Local energies for Rydberg atoms with blockade on the complete bipartite graph of 2 + 4 sites

The bonds ⟨ij⟩ are 1–3, 1–4, 1–5, 1–6, 2–3, 2–4, 2–5, 2–6. Each atom is 0 or 1 (excited, at energy δ), and bonded atoms are never both excited. Each allowed flip has amplitude −g. Enclose the lowest eigenvalue E₀ for
  (a) g = 1; δ = −6
  (b) g = 1; δ = −3
  (c) g = 1; δ = −4

Bounds are rounded outwards (lower ones down, upper ones up). Percentages come from the rounded numbers as printed.

(a) No off-diagonal element is positive, so by Perron–Frobenius some ground state is nonnegative and has every symmetry. Up to the site permutations (3 4 5 6), (1 2) and (3 4), the amplitudes (with their weights) are ψ₁ on 000000 (1), ψ₂ on 100000 (2), ψ₃ on 001000 (4), ψ₄ on 110000 (1), ψ₅ on 001100 (6), ψ₆ on 001110 (4), ψ₇ on 001111 (1). The weight w counts the configurations that share an amplitude. H is symmetric for the squared norm Σ wψ², and ⟨H⟩ = Σ wψ(Hψ)/Σ wψ². On the amplitudes, H acts as
  (Hψ)₁ = −2ψ₂ − 4ψ₃
  (Hψ)₂ = −ψ₁ − 6ψ₂ − ψ₄
  (Hψ)₃ = −ψ₁ − 6ψ₃ − 3ψ₅
  (Hψ)₄ = −2ψ₂ − 12ψ₄
  (Hψ)₅ = −2ψ₃ − 12ψ₅ − 2ψ₆
  (Hψ)₆ = −3ψ₅ − 18ψ₆ − ψ₇
  (Hψ)₇ = −4ψ₆ − 24ψ₇
The row sums are −6, −8, −10, −14, −16, −22, −28, so E₀ ≥ −28 (Gershgorin).

For any positive ψ, the lowest level is a weighted average of the entry-by-entry ratios Hψ/ψ, as the overlap of ψ with that nonnegative ground state shows. So the least ratio is a lower bound (Barta), while ⟨H⟩ is an upper bound. ψ = (1, 1, 1, 1, 1, 1, 4) gives Hψ = (−6, −8, −10, −14, −16, −25, −100), with ratios −6, −8, −10, −14, −16, −25, −25. The least gives E₀ ≥ −25, and ⟨H⟩ = (−6 − 16 − 40 − 14 − 96 − 100 − 400)/(1 + 2 + 4 + 1 + 6 + 4 + 16) = −336/17 ≤ −19.7647.

ψ = (1, 1, 1, 1, 1, 3, 17) gives Hψ = (−6, −8, −10, −14, −20, −74, −420), with ratios of about −6, −8, −10, −14, −20, −24.67, −24.71. The least gives E₀ ≥ −420/17 ≥ −24.7059, and ⟨H⟩ = (−6 − 16 − 40 − 14 − 120 − 888 − 7140)/(1 + 2 + 4 + 1 + 6 + 36 + 289) = −8224/339 ≤ −24.2595.

ψ = (1, 1, 1, 1, 2, 11, 67) gives Hψ = (−6, −8, −13, −14, −48, −271, −1652), with ratios of about −6, −8, −13, −14, −24, −24.64, −24.66. The least gives E₀ ≥ −1652/67 ≥ −24.6568, and ⟨H⟩ = (−6 − 16 − 52 − 14 − 576 − 11924 − 110684)/(1 + 2 + 4 + 1 + 24 + 484 + 4489) ≤ −24.6297.

Hence −24.6568 ≤ E₀ ≤ −24.6297, a gap of 4.3% of the trial energy's depth below the best unsymmetrized configuration (at −24). Numerically (uncertified) E₀ ≈ −24.6491, so the upper bound has 72% of the slack.

(b) Now
  (Hψ)₁ = −2ψ₂ − 4ψ₃
  (Hψ)₂ = −ψ₁ − 3ψ₂ − ψ₄
  (Hψ)₃ = −ψ₁ − 3ψ₃ − 3ψ₅
  (Hψ)₄ = −2ψ₂ − 6ψ₄
  (Hψ)₅ = −2ψ₃ − 6ψ₅ − 2ψ₆
  (Hψ)₆ = −3ψ₅ − 9ψ₆ − ψ₇
  (Hψ)₇ = −4ψ₆ − 12ψ₇
The row sums are −6, −5, −7, −8, −10, −13, −16, so E₀ ≥ −16.

ψ = (1, 1, 1, 1, 1, 2, 6) gives Hψ = (−6, −5, −7, −8, −12, −27, −80), with ratios of about −6, −5, −7, −8, −12, −13.5, −13.33. The least gives E₀ ≥ −27/2 = −13.5, and ⟨H⟩ = (−6 − 10 − 28 − 8 − 72 − 216 − 480)/(1 + 2 + 4 + 1 + 6 + 16 + 36) = −410/33 ≤ −12.4242.

ψ = (1, 1, 1, 1, 2, 6, 19) gives Hψ = (−6, −5, −10, −8, −26, −79, −252), with ratios of about −6, −5, −10, −8, −13, −13.17, −13.26. The least gives E₀ ≥ −252/19 ≥ −13.2632, and ⟨H⟩ = (−6 − 10 − 40 − 8 − 312 − 1896 − 4788)/(1 + 2 + 4 + 1 + 24 + 144 + 361) = −7060/537 ≤ −13.1471.

ψ = (1, 1, 2, 1, 6, 19, 62) gives Hψ = (−10, −5, −25, −8, −78, −251, −820), with ratios of about −10, −5, −12.5, −8, −13, −13.21, −13.23. The least gives E₀ ≥ −410/31 ≥ −13.2259, and ⟨H⟩ = (−10 − 10 − 200 − 8 − 2808 − 19076 − 50840)/(1 + 2 + 16 + 1 + 216 + 1444 + 3844) ≤ −13.2063.

Hence −13.2259 ≤ E₀ ≤ −13.2063, a gap of 1.6% of the trial energy's depth below the best unsymmetrized configuration (at −12). Numerically E₀ ≈ −13.2111, so the lower bound has 76% of the slack.

(c) Now
  (Hψ)₁ = −2ψ₂ − 4ψ₃
  (Hψ)₂ = −ψ₁ − 4ψ₂ − ψ₄
  (Hψ)₃ = −ψ₁ − 4ψ₃ − 3ψ₅
  (Hψ)₄ = −2ψ₂ − 8ψ₄
  (Hψ)₅ = −2ψ₃ − 8ψ₅ − 2ψ₆
  (Hψ)₆ = −3ψ₅ − 12ψ₆ − ψ₇
  (Hψ)₇ = −4ψ₆ − 16ψ₇
The row sums are −6, −6, −8, −10, −12, −16, −20, so E₀ ≥ −20.

ψ = (1, 1, 1, 1, 1, 2, 6) gives Hψ = (−6, −6, −8, −10, −14, −33, −104), with ratios of about −6, −6, −8, −10, −14, −16.5, −17.33. The least gives E₀ ≥ −52/3 ≥ −17.3334, and ⟨H⟩ = (−6 − 12 − 32 − 10 − 84 − 264 − 624)/(1 + 2 + 4 + 1 + 6 + 16 + 36) = −172/11 ≤ −15.6363.

ψ = (1, 1, 1, 1, 1, 3, 12) gives Hψ = (−6, −6, −8, −10, −16, −51, −204), with ratios −6, −6, −8, −10, −16, −17, −17. The least gives E₀ ≥ −17, and ⟨H⟩ = (−6 − 12 − 32 − 10 − 96 − 612 − 2448)/(1 + 2 + 4 + 1 + 6 + 36 + 144) = −1608/97 ≤ −16.5773.

ψ = (1, 1, 2, 1, 5, 20, 84) gives Hψ = (−10, −6, −24, −10, −84, −339, −1424), with ratios of about −10, −6, −12, −10, −16.8, −16.95, −16.95. The least gives E₀ ≥ −356/21 ≥ −16.9524, and ⟨H⟩ = (−10 − 12 − 192 − 10 − 2520 − 27120 − 119616)/(1 + 2 + 16 + 1 + 150 + 1600 + 7056) ≤ −16.9363.

Hence −16.9524 ≤ E₀ ≤ −16.9363, a gap of 1.7% of the trial energy's depth below the best unsymmetrized configuration (at −16). Numerically E₀ ≈ −16.9443, so the lower bound has 50% of the slack.